Density-matrix bounds for H₂CCHPCH₂ as it twists about C1–C2, (6e, 6o)

The model geometry is planar Cs, with these bond lengths in Å: C1–C2 1.33; C2–P 1.81; C3–P 1.67; C1–H1 1.08; C1–H2 1.08; C2–H3 1.08; C3–H4 1.08; C3–H5 1.08. Angles: P–C2–C1 122°, C3–P–C2 100°, H3–C2–C1 121°, H1–C1–C2 121°, H2–C1–C2 122°, H4–C3–P 120°, H5–C3–P 124°. Dihedrals: C3–P–C2–C1 180°, P–C2–C1–H1 0°, H4–C3–P–C2 180°. From there the two halves turn rigidly about C1–C2, until the dihedral H1–C1–C2–P is θ = 0°, 20°, 40°, 55°, 70°, 80° and 90°. At each point H is the Coulomb Hamiltonian of 6 electrons in the 6 natural orbitals of a singlet CASSCF/6-31G solution, with 16 inner orbitals kept full. This finite model is defined by its integrals in double precision, and its lower bounds say nothing about the continuum.

Orbitals at 0° (main atomic weights):
1: σ(C1–C2); C1 2p 37%, C2 2p 28%, C2 2s 20%
2: σ(C2–P); C2 2p 43%, P 3p 41%
3: π(C1–C2); C2 2p 50%, C1 2p 48%
4: π*(C1–C2); C1 2p 51%, C2 2p 48%
5: σ*(C2–P); P 3p 43%, C2 2p 22%, C2 2s 20%
6: σ*(C1–C2); C2 2p 33%, C1 2p 26%, C1 2s 23%

E(θ) is H's lowest singlet eigenvalue, in millihartree (mEh) from −457.085 hartree. The correlation energy will mean its depth below the restricted Hartree–Fock solution of H that is reached from Φ, the closed-shell determinant of these orbitals with most weight in that state. How do the lower bounds hold up along this path, and do MP2 or coupled cluster fall below them?

Energy bounds are rounded outwards (lower ones down, upper ones up), and MP2, CCSD and CCSD(T) energies towards E. The bounds' gaps, and the percentages that follow, come from the printed numbers.

⟨H⟩ is linear in the one- and two-electron density matrices (the moments), so its minimum under conditions that every state obeys is a lower bound, here certified in interval arithmetic. The minimizing moments are called the optimum. With annihilators a, occupations n = a†a and their total N, ⟨B†B⟩ ≥ 0 for any linear combination B of monomials aa (D), a†a† (Q) or a†a (G). For aaa (T1) or a†aa (T2), the three-electron terms cancel in ⟨B†B + BB†⟩ ≥ 0. The moments are spin-invariant, and obey the sum rules ⟨X(N − 6)⟩ = ⟨XS_z⟩ = 0 for X = 1 or a†a.

Full CI gives the trial state Ψ, which is numerically exact, so the gaps below are the lower bounds' own slack.
θ | natural occupations | weight of Φ | correlation energy | E ≤
0° | 1.98 1.98 1.93 0.07 0.02 0.02 | 0.94 | 76.7 | −76.664
20° | 1.98 1.98 1.92 0.08 0.02 0.02 | 0.94 | 77.3 | −68.608
40° | 1.98 1.98 1.91 0.09 0.02 0.02 | 0.93 | 79.2 | −44.861
55° | 1.98 1.98 1.88 0.12 0.02 0.02 | 0.92 | 82.1 | −17.642
70° | 1.98 1.97 1.80 0.20 0.03 0.02 | 0.88 | 88.1 | 15.621
80° | 1.98 1.97 1.59 0.41 0.03 0.02 | 0.78 | 98.6 | 37.428
90° | 1.99 1.97 1.00 1.00 0.03 0.01 | 0.47 | 133 | 48.004

Lower bounds, with each gap as a share of the correlation energy:
θ | DQ | DQG | DQG+T1 | DQG+T1+T2
0° | −317 (313%) | −81.52 (6.3%) | −77.868 (1.6%) | −76.842 (0.23%)
20° | −308 (310%) | −73.54 (6.4%) | −69.818 (1.6%) | −68.786 (0.23%)
40° | −280 (297%) | −50.04 (6.5%) | −46.078 (1.5%) | −45.034 (0.22%)
55° | −246 (278%) | −23.19 (6.8%) | −18.851 (1.5%) | −17.807 (0.20%)
70° | −197 (241%) | 9.39 (7.1%) | 14.475 (1.3%) | 15.481 (0.16%)
80° | −155.3 (195%) | 30.47 (7.1%) | 36.358 (1.1%) | 37.320 (0.11%)
90° | −131.3 (135%) | 40.52 (5.6%) | 47.096 (0.68%) | 47.949 (0.041%)
mean seconds | 0.05 | 0.09 | 0.2 | 1.1

Next is the DQG optimum, uncertified. An eigenvalue is the least value of a condition's mean square over B with coefficients of norm 1 (– if above −10⁻⁵).
θ | DQG gap | largest difference from Ψ's occupations | T1 eigenvalue | T2 eigenvalue | gap closed by T1
0° | 4.856 | 0.0077 | −0.0039 | −0.0058 | 75%
20° | 4.932 | 0.0081 | −0.0039 | −0.0059 | 75%
40° | 5.179 | 0.0093 | −0.0040 | −0.0061 | 77%
55° | 5.548 | 0.011 | −0.0041 | −0.0066 | 78%
70° | 6.231 | 0.014 | −0.0046 | −0.0074 | 82%
80° | 6.958 | 0.015 | −0.0057 | −0.0090 | 85%
90° | 7.484 | 0.0035 | −0.0073 | −0.012 | 88%

At 0°, Ψ has the leading weights |222000⟩ 0.944, |220200⟩ 0.030, |202020⟩ 0.0073 (digits are occupations of that point's natural orbitals, in order). The DQG optimum violates T1, for example on orbitals 1 [σ(C1–C2)], 2 [σ(C2–P)], 5 [σ*(C2–P)] and 6 [σ*(C1–C2)]. Take B₁ = a₆↑a₁↓a₁↑ and B₂ = a₅↓a₂↑a₁↑ (braces are anticommutators).
rounded mean of | Ψ | DQG
{B₁†, B₁} = n₁↑n₁↓n₆↑ + (1−n₁↑)(1−n₁↓)(1−n₆↑) = 1 − n₁↑ − n₁↓ − n₆↑ + n₁↑n₁↓ + n₁↑n₆↑ + n₁↓n₆↑ | 0.0020 | 0.0018
{B₂†, B₂} = n₁↑n₂↑n₅↓ + (1−n₁↑)(1−n₂↑)(1−n₅↓) | 0.0016 | 0.0005
{B₁†, B₂} = [n₁↑ + (1−n₁↑)]a†₁↓a†₆↑a₅↓a₂↑ = a†₁↓a†₆↑a₅↓a₂↑ | 0.0008 | 0.0022
In the last column the cross term's size exceeds the Cauchy–Schwarz limit √(0.0018×0.0005) = 0.0009. For B = B₁ − B₂, ⟨B†B + BB†⟩ = 0.0018 + 0.0005 − 2×0.0022 = −0.0021, against 0.0020 in Ψ. Alone, this 2×2 block gives E ≥ −81.42, closing 2.1% of the gap.

That optimum also violates T2, for example on orbitals 2 [σ(C2–P)], 3 [π(C1–C2)], 4 [π*(C1–C2)] and 5 [σ*(C2–P)]. Take B₁ = a†₅↓a₄↑a₂↓ and B₂ = a†₅↓a₅↑a₃↓.
rounded mean of | Ψ | DQG
{B₁†, B₁} = n₂↓n₄↑(1−n₅↓) + (1−n₂↓)(1−n₄↑)n₅↓ = n₅↓ + n₂↓n₄↑ − n₂↓n₅↓ − n₄↑n₅↓ | 0.0426 | 0.0436
{B₂†, B₂} = n₃↓n₅↑(1−n₅↓) + (1−n₃↓)(1−n₅↑)n₅↓ | 0.0022 | 0.0007
{B₁†, B₂} = [(1−n₅↓) + n₅↓]a†₂↓a†₄↑a₅↑a₃↓ = a†₂↓a†₄↑a₅↑a₃↓ | 0.0054 | 0.0085
In the last column the cross term's size exceeds the Cauchy–Schwarz limit √(0.0436×0.0007) = 0.0055. For B = B₁ − 4B₂, ⟨B†B + BB†⟩ = 0.0436 + 16×0.0007 − 8×0.0085 = −0.0132, against 0.0346 in Ψ. Alone, this 2×2 block gives E ≥ −81.50, closing 0.4% of the gap.

At 90°, where the DQG gap is largest in mEh, Ψ has the leading weights |222000⟩ 0.474, |220200⟩ 0.474, |221100⟩ 0.026. The DQG optimum violates T2, for example on orbitals 2 [σ(C2–P)], 3, 4 [nonbonding] and 5 [σ*(C2–P)]. Take B₁ = a†₃↓a₄↑a₂↑ and B₂ = a†₂↓a₅↑a₂↑.
rounded mean of | Ψ | DQG
{B₁†, B₁} = n₂↑(1−n₃↓)n₄↑ + (1−n₂↑)n₃↓(1−n₄↑) = n₃↓ − n₂↑n₃↓ + n₂↑n₄↑ − n₃↓n₄↑ | 0.4823 | 0.4852
{B₂†, B₂} = n₂↑(1−n₂↓)n₅↑ + (1−n₂↑)n₂↓(1−n₅↑) | 0.0047 | 0.0009
{B₁†, B₂} = −[n₂↑ + (1−n₂↑)]a†₂↓a†₄↑a₅↑a₃↓ = −a†₂↓a†₄↑a₅↑a₃↓ | −0.0344 | −0.0395
In the last column the cross term's size exceeds the Cauchy–Schwarz limit √(0.4852×0.0009) = 0.0209. For B = B₁ + 8B₂, ⟨B†B + BB†⟩ = 0.4852 + 64×0.0009 − 16×0.0395 = −0.0892, against 0.2327 in Ψ. Alone, this 2×2 block gives E ≥ 40.80, closing 3.7% of the gap.

That optimum also violates T1, for example on orbitals 2 [σ(C2–P)], 3, 4 [nonbonding] and 5 [σ*(C2–P)]. Take B₁ = a₄↓a₄↑a₂↑ and B₂ = a₅↓a₄↑a₃↑.
rounded mean of | Ψ | DQG
{B₁†, B₁} = n₂↑n₄↑n₄↓ + (1−n₂↑)(1−n₄↑)(1−n₄↓) = 1 − n₂↑ − n₄↑ − n₄↓ + n₂↑n₄↑ + n₂↑n₄↓ + n₄↑n₄↓ | 0.4811 | 0.4850
{B₂†, B₂} = n₃↑n₄↑n₅↓ + (1−n₃↑)(1−n₄↑)(1−n₅↓) | 0.0057 | 0.0013
{B₁†, B₂} = [n₄↑ + (1−n₄↑)]a†₂↑a†₄↓a₅↓a₃↑ = a†₂↑a†₄↓a₅↓a₃↑ | 0.0344 | 0.0395
In the last column the cross term's size exceeds the Cauchy–Schwarz limit √(0.4850×0.0013) = 0.0251. For B = B₁ − 9B₂, ⟨B†B + BB†⟩ = 0.4850 + 81×0.0013 − 18×0.0395 = −0.1207, against 0.3236 in Ψ. Alone, this 2×2 block gives E ≥ 40.63, closing 1.5% of the gap.

MP2, CCSD (iterated from the CISD amplitudes) and CCSD(T) are floating-point values for the same H, on the restricted Hartree–Fock solution that Φ relaxes to. A value below a lower bound is marked with the first rung that shows it. Unmarked values lie above E.
θ | HOMO–LUMO gap (hartree) | MP2 | CCSD | CCSD(T)
0° | 0.65 | −60.8 | −76.28 | −76.38
20° | 0.63 | −52.3 | −68.22 | −68.32
40° | 0.59 | −26.9 | −44.45 | −44.56
55° | 0.53 | 3.2 | −17.21 | −17.32
70° | 0.45 | 43.5 | 16.07 | 15.96
80° | 0.36 | 78.9 | 37.85 | 37.620
90° | 0.29 | 125.1 | 47.815 < DQG+T1+T2 | 45.8 < DQG+T1
CCSD is below this H's exact energy at 90°, by at least 47.949 − 47.815 = 0.134 mEh (0.10% of the correlation energy). CCSD(T) is below this H's exact energy at 90°, by at least 47.949 − 45.8 = 2.149 mEh (1.6% of the correlation energy).

One point's lower bound and another's upper bound enclose E(90°) − E(0°), which the trial energies put at 124.668.
conditions | at least | at most | width over that
DQG | 40.52 − (−76.664) = 117.184 | 48.004 − (−81.52) = 129.524 | 9.9%
DQG+T1 | 47.096 − (−76.664) = 123.76 | 48.004 − (−77.868) = 125.872 | 1.7%
DQG+T1+T2 | 47.949 − (−76.664) = 124.613 | 48.004 − (−76.842) = 124.846 | 0.19%
DQG proves that 0° is the lowest of these points in this orbital space, whereas DQ cannot rule out 20°, 40°, 55°, 70°, 80° or 90°.